Levels of a potential that changes its power, bounded by its classical partition function

In the continuum in three dimensions, H = −∇² + V(r) (ħ = 1, mass ½), with V(r) = 0.5(1 + r²)^(3/2). Bound the lowest level E for ℓ = 0, 1, 2, 3, 7, 8 and 10, from integrals of the Boltzmann factor e^(−tV). Errors, in brackets, are relative to the kinetic energy.

Bounds are rounded outwards (lower ones down, upper ones up). Errors come from the printed numbers, unless stated otherwise.

Dividing out r^ℓ makes each of these levels a ground state in D = 3 + 2ℓ dimensions. There the classical partition function is Z = cJ/t^(D/2), with J = ∫r^(D−1) e^(−tV) dr and c = 2^(1−D)/Γ(D/2). Golden–Thompson gives e^(−tE) ≤ Z for every t (Symanzik's bound). One can instead bound the kinetic energy by the density's entropy (log-Sobolev), and then use Gibbs' variational principle. That raises the bound to E ≥ (D ln(e/2) − ln Z)/t, which is exact for an oscillator. For comparison, Hardy's inequality gives E ≥ min[V + 0.25(D − 2)²/r²]. From above, ψ = e^(−tV/2) has the energy ⟨V⟩ + 0.25t²⟨V′²⟩, where V′ = 1.5r√(1 + r²). Integrals are enclosed in interval arithmetic, and errors are measured from the middle of a validated node count's interval.

For ℓ = 0, D = 3, c = 1/(2√π) and 3.5996 < E < 3.5997, with a kinetic energy near 1.71.
- Hardy's inequality gives the minimum of V + 0.25/r², at r ≈ 0.72, so E ≥ 1.41 (128%).
- Symanzik, at t = 1.2: J ≈ 0.1816 and ln Z ≈ −3.245, so E ≥ 2.70 (53%).
- Log-Sobolev, at t = 0.88: J ≈ 0.31224, so tE is at least about 0.9206 + 2.2377, and E ≥ 3.588 (0.68%). Numerically, Gibbs' step causes 73% of the unrounded error.
- The trial state, at t = 0.88: ⟨V⟩ ≈ 1.8850 and ⟨V′²⟩ ≈ 9.02700, so E ≤ 3.633 (2.0%).

The log-Sobolev bound in the other sectors:
ℓ | c | t | J | ln Z | lower
1 | 1/(12√π) | 0.83 | 0.47788 | −3.3298 | 5.860 (0.55%)
2 | 1/(120√π) | 0.8 | 1.1287 | −4.4578 | 8.257 (0.47%)
3 | 1/(1680√π) | 0.77 | 3.6739 | −5.5215 | 10.757 (0.42%)
7 | 1/(518918400√π) | 0.7 | 2300.0 | −9.8672 | 21.548 (0.28%)
8 | 1/(17643225600√π) | 0.69 | 15242 | −11.0091 | 24.404 (0.26%)
10 | 1/(28158588057600√π) | 0.67 | 899710 | −13.2259 | 30.273 (0.23%)

The other two lower bounds, the trial state's upper bound, and the true level with its uncertified kinetic energy:
ℓ | Hardy | Symanzik | trial state | E between | ⟨T⟩
1 | 3.46 (80%) | 4.31 (52%) | 5.926 (1.6%) | 5.8766 and 5.8767 | 3.01
2 | 5.70 (59%) | 5.99 (52%) | 8.340 (1.4%) | 8.2776 and 8.2777 | 4.39
3 | 8.07 (46%) | 7.75 (52%) | 10.854 (1.2%) | 10.7814 and 10.7815 | 5.84
7 | 18.5 (25%) | 15.2 (52%) | 21.681 (0.82%) | 21.5815 and 21.5816 | 12.2
8 | 21.3 (23%) | 17.2 (52%) | 24.55 (0.80%) | 24.4400 and 24.4401 | 13.8
10 | 27.0 (19%) | 21.3 (52%) | 30.43 (0.68%) | 30.3126 and 30.3127 | 17.3

Hardy beats Symanzik for ℓ = 3, 7, 8 and 10, but never beats log-Sobolev here.